Bosons at fillings 1/2, 1 and 6 of the lowest Landau level, with V₀ = 1, V₂ = 1 and V₄ = 0.5

Spinless bosons on the infinite plane are confined to the lowest Landau level, with ν particles per flux quantum. A pair with relative angular momentum m costs Vₘ, with V₀ = 1, V₂ = 1 and V₄ = 0.5, and all others zero. We bound e, the least energy per particle, in this projected model.

Bounds are rounded outwards: lower ones down, and upper ones (the trial states' energies) up. Gaps and percentages come from the printed numbers.

The guiding centres Rⱼ have a structure factor s = ⟨|Σⱼ exp(ik·Rⱼ)|²⟩/N ≥ 0, averaged over angles and without the mean density's peak. Write x = k² and [f] = ∫s f exp(−x/2) dx. A particle has on average aₘ = 2ν − 2(−1)ᵐ + [Lₘ] ≥ 0 partners of relative angular momentum m, with Laguerre's Lₘ(x). The statistics make aₘ = 0 for odd m. With U = L₀ + L₂ + 0.5L₄ = 5/2 − 4x + 2x² − (1/3)x³ + (1/48)x⁴, e = ½ΣVₘaₘ = 2.5ν − 2.5 + [U]/2. Since s ≥ 0, any W ≤ U has [W] ≤ [U]. A certificate is a W whose moment the constraints bound from below. Interval arithmetic proves each inequality for all x > 0.

ν = 1/2.
W = −0.561L₁ + 0.551L₂ − 0.272L₃ + 0.315L₄ − 0.063L₅ + 0.009L₇ = −0.021 − 0.733x + 1.184x²/2 − 0.673x³/6 + 0.315x⁴/24 − 0.126x⁵/120 + 0.063x⁶/720 − 0.009x⁷/5040 ≤ U

x | 0.5 | 1 | 2 | 4 | 7.7 | 10 | 15 | 21.8
U | 0.960 | 0.188 | 0.167 | 2.500 | 11.34 | 37.50 | 322 | 2120
W | −0.253 | −0.262 | 0.165 | 1.954 | 11.32 | 35.58 | 302 | 2110

So [W] = 3.506 + 0.042ν + 0.551a₂ + 0.315a₄, and e ≥ −1.25 + 1.7635 = 0.5135.

ν = 1.
W = −0.52L₁ + 0.51L₂ − 0.3L₃ + 0.24L₄ − 0.09L₅ + 0.01L₇ = −0.15 − 0.18x + 0.36x²/2 − 0.11x³/6 + 0.14x⁴/24 − 0.12x⁵/120 + 0.07x⁶/720 − 0.01x⁷/5040 ≤ U

x | 0.5 | 1 | 1.7 | 4 | 7.3 | 10 | 15 | 22.6
U | 0.960 | 0.188 | 0.016 | 2.500 | 9.371 | 37.50 | 322 | 2520
W | −0.197 | −0.163 | 0.011 | 1.672 | 9.352 | 33.43 | 280 | 2480

So [W] = 3.3 + 0.3ν + 0.51a₂ + 0.24a₄, and e ≥ 1.8.

ν = 6.
W = −0.43L₁ + 0.42L₂ − 0.17L₃ = −0.18 + 0.1x − 0.09x²/2 + 0.17x³/6 ≤ U

x | 0.5 | 1 | 1.6 | 4 | 7.1 | 10 | 15
U | 0.960 | 0.188 | −0.009 | 2.500 | 8.557 | 37.50 | 322
W | −0.138 | −0.097 | −0.019 | 1.313 | 8.402 | 24.65 | 86.82

So [W] = 2.04 + 0.36ν + 0.42a₂, and e ≥ 12.5 + 2.1 = 14.6.

From above, a condensate with one vortex in each cell of area 2π has e = νΣU(G²) exp(−G²/2), over all reciprocal vectors. The triangular lattice's first shells, of six each, have G² = 4π/√3 times 1, 3 and 4, where U = 9.179, 2101 and 8201. The table sums all shells, unrounded, and its rectangular lattice is the best of 93 shapes tried. Laughlin's 1/p state has aₘ = 0 for m < p, so its energy is at most the largest that the constraints then allow.

State | ν = 1/2 | ν = 1 | ν = 6
triangular vortex lattice | 2.12 | 4.23 | 25.4
square vortex lattice | 2.29 | 4.58 | 27.5
rectangular vortex lattice, sides 1 : √10 | 1.81 | 3.62 | 21.8
Laughlin fluid | 2.82 (1/2) | – | –
domains of Laughlin's 1/2 and a vortex lattice | – | 4.25 (lattice at ν = 5/4) | –

Optimized lower bounds follow, first from the pair constraints up to a given m, and last with one group of them left out.

Constraints | ν = 1/2 | ν = 1 | ν = 6 | Time
m ≤ 4 | 0.37 | 1.55 | 14.7 | 0.03 s
m ≤ 5 | 0.37 | 1.55 | 14.7 | 0.02 s
m ≤ 7 | 0.51 | 1.82 | 16.0 | 0.03 s
m ≤ 11 | 0.52 | 1.83 | 16.1 | 0.04 s
m ≤ 15 | 0.52 | 1.84 | 16.1 | 0.07 s
m ≤ 19 | 0.53 | 1.84 | 16.1 | 0.09 s
m ≤ 19 without the statistics' zeros | 0 | 0 | 12.3 | –
m ≤ 19 without aₘ ≥ 0 | −0.64 | 0.81 | 15.3 | –

With gaps relative to the best trial energy:
At ν = 1/2, 0.53 ≤ e ≤ 1.81 (71%).
At ν = 1, 1.84 ≤ e ≤ 3.62 (49%).
At ν = 6, 16.1 ≤ e ≤ 21.8 (26%).

The first amplitudes at the relaxations' optima are uncertified, and 0 means under 0.0005.

m | 0 | 2 | 4 | 6
ν = 1/2: aₘ with pair constraints | 1.07 | 0 | 0 | 8.92
in the best trial state | 1.78 | 0.95 | 1.78 | 4.31
ν = 1: aₘ with pair constraints | 3.70 | 0 | 0 | 12.36
in the best trial state | 3.56 | 1.90 | 3.56 | 8.63
ν = 6: aₘ with pair constraints | 31.54 | 0 | 1.43 | 37.54
in the best trial state | 21.34 | 11.41 | 21.38 | 51.76